Gap of a frustration-free condensate with 4 modes

N bosons with annihilators a, b, c, d have the Hamiltonian H/N, where H = 2B₁†B₁ + B₂†B₂ + B₃†B₃ + B₄†B₄ + 2B₅†B₅ + 2B₆†B₆ and
B₁ = 2ab − ac
B₂ = ac − 2ad
B₃ = 2b² − cd
B₄ = bc − cd
B₅ = bc − 2d²
B₆ = c² − 2cd
Bound the least nonzero level Δ as N → ∞.

All bounds are rounded outwards (lower ones down, upper ones up). The percentage width comes from the printed bounds.

H is a sum of positive terms hᵢⱼ, one for each pair of particles. On monomials in the creation operators it acts by differentiation, and is an integer matrix. It conserves n(b) + n(c) + n(d). Two particles: H = [[8,−4,0], [−4,3,−2], [0,−2,4]] on ab,ac,ad; H = [[8,0,0,−2,0], [0,3,0,−1,−8], [0,0,4,−4,0], [−4,−1,−8,10,0], [0,−4,0,0,16]] on b²,bc,c²,cd,d²; and H = 0 on any other pair. So a pair term has norm at most 18.142.

Upper bounds. A condensate φ on which every B vanishes has zero energy. Move one boson to an eigenvector of the weighted sum of ∇B∇Bᵀ/|φ|². That state is an eigenstate of H/N up to an error of order 1/√N, so each nonzero eigenvalue x is at least Δ. A search for condensates with low x gave these examples. By amplitudes a:b:c:d,
1:0:0:0 has [[0,0,0,0], [0,8,−4,0], [0,−4,3,−2], [0,0,−2,4]], x²(x² − 15x + 48) = 0, so Δ ≤ (15 − √33)/2 ≤ 4.628.
0:1:2:1 has [[0,0,0,0], [0,28,0,−28], [0,0,11,−22], [0,−28,−22,72]]/6, x²(6x² − 111x + 308) = 0, so Δ ≤ 3.3995.
1:6:12:6 has [[0,0,0,0], [0,1016,−4,−1008], [0,−4,399,−794], [0,−1008,−794,2596]]/217, x²(47089x² − 870387x + 2432208) = 0, so Δ ≤ 3.432.
1:1:2:1 has [[0,0,0,0], [0,36,−4,−28], [0,−4,14,−24], [0,−28,−24,76]]/7, x²(49x² − 882x + 2928) = 0, so Δ ≤ (63 − √1041)/7 ≤ 4.391.
1:2:4:2 has [[0,0,0,0], [0,120,−4,−112], [0,−4,47,−90], [0,−112,−90,292]]/25, x²(625x² − 11475x + 33744) = 0, so Δ ≤ 3.678.

Lower bounds. H² sums products of pair terms that coincide (≥ 0), share one particle (T) or are disjoint (R ≥ 0). If T + tR ≥ κH for n particles and some fixed t, averaging over the n-subsets of N particles gives T + tR(n − 3)/(N − 3) ≥ κH(N − 2)/(n − 2). For large N the left side is at most H², so Δ ≥ κ/(n − 2). For n = 3, κ is the least generalized eigenvalue away from the zero mode. On the classes of connected states on which H acts:
a²b,a²c,a²d: H = [[16,−8,0], [−8,6,−4], [0,−4,8]], T = [[160,−88,16], [−88,58,−28], [16,−28,40]], κ² − 15κ + 48 = 0, κ = (15 − √33)/2
ab²,abc,abd,ac²,acd,ad²: H = [[24,−4,0,0,−2,0], [−8,14,−2,−8,−1,−8], [0,−2,12,0,−4,0], [0,−4,0,10,−6,0], [−4,−1,−4,−12,17,−4], [0,−4,0,0,−2,24]], T = [[384,−108,8,40,−42,40], [−216,146,−34,−100,62,−148], [16,−34,64,64,−70,16], [40,−50,32,98,−88,56], [−84,62,−70,−176,204,−136], [40,−74,8,56,−68,288]], κ = 2.585
b³,b²c,b²d,bc²,bcd,bd²,c³,c²d,cd²,d³: H = [[24,0,0,0,−2,0,0,0,0,0], [0,14,0,0,−1,−8,0,−4,0,0], [0,0,8,0,0,0,0,0,−4,0], [0,0,0,10,−4,0,0,−2,−8,0], [−12,−2,0,−8,13,0,0,0,−2,−24], [0,−8,0,0,0,16,0,0,0,0], [0,0,0,0,0,0,12,−8,0,0], [0,−4,0,−2,0,0,−24,24,−8,0], [0,0,−4,−8,−1,0,0,−8,36,0], [0,0,0,0,−4,0,0,0,0,48]], T = [[384,0,0,0,−38,0,0,0,4,48], [0,122,0,4,−14,−88,48,−80,34,24], [0,0,8,32,2,0,0,16,−104,0], [0,4,32,68,−28,0,24,22,−192,96], [−228,−28,4,−56,142,8,0,32,−8,−1008], [0,−88,0,0,4,32,0,32,0,0], [0,16,0,8,0,0,192,−176,64,0], [0,−80,16,22,16,32,−528,522,−360,0], [12,34,−104,−192,−4,0,192,−360,872,0], [48,8,0,32,−168,0,0,0,0,1536]], κ = −3.909
That proves nothing.
For n = 4, t = 1, κ is the least generalized eigenvalue away from the zero mode. On the classes of connected states on which H acts:
a³b,a³c,a³d: H = [[24,−12,0], [−12,9,−6], [0,−6,12]], T + R = [[480,−264,48], [−264,174,−84], [48,−84,120]], κ² − 30κ + 192 = 0, κ = 15 − √33
a²b²,a²bc,a²bd,a²c²,a²cd,a²d²: H = [[40,−8,0,0,−2,0], [−16,25,−4,−16,−1,−8], [0,−4,24,0,−8,0], [0,−8,0,16,−8,0], [−4,−1,−8,−16,24,−8], [0,−4,0,0,−4,32]], T + R = [[1344,−432,32,144,−84,80], [−864,670,−160,−472,172,−296], [64,−160,456,192,−292,64], [144,−236,96,348,−228,128], [−168,172,−292,−456,570,−392], [80,−148,32,128,−196,720]], κ = 11.35
the 10 states connected to ab³: κ = 6.818
the 15 states connected to b⁴: κ = 0.1580
So Δ ≥ 0.0790.

Lower bounds on Δ as n grows. Knabe's version uses only the n-particle gap ε and the pair term's norm, and the other columns are κ/(n − 2):
n | largest matrix | gap ε of H ≥ | Knabe (ε − 18.142)/(n − 2) | t = 0 | t = 1 | t = 100 | seconds
3 | 10 | 4.08 | none | fails (≈ −3.9) | fails (≈ −3.9) | fails (≈ −3.9) | 0.02
4 | 15 | 8.145 | none | fails (≈ −1.4) | 0.0790 | 2.97 | 0.04
5 | 21 | 11.87 | none | 0.0595 | 1.48 | 3.339 | 0.06
7 | 36 | 18.92 | 0.1556 | 1.16 | 2.39 | 3.372 | 0.08
10 | 66 | 29.25 | 1.3885 | 1.79 | 2.80 | 3.384 | 0.1
15 | 136 | 46.32 | 2.16 | 2.18 | 3.04 | 3.3910 | 0.4
25 | 351 | 80.37 | 2.70 | 2.45 | 3.20 | 3.3948 | 4

So 3.3948 ≤ Δ ≤ 3.3995, a width of 0.14% of the upper bound. A worst state (uncertified) at n = 25, t = 100 has mean composition ≈0:19:65:16%, against 0:17:67:17% (100% in all before rounding) for the best condensate above.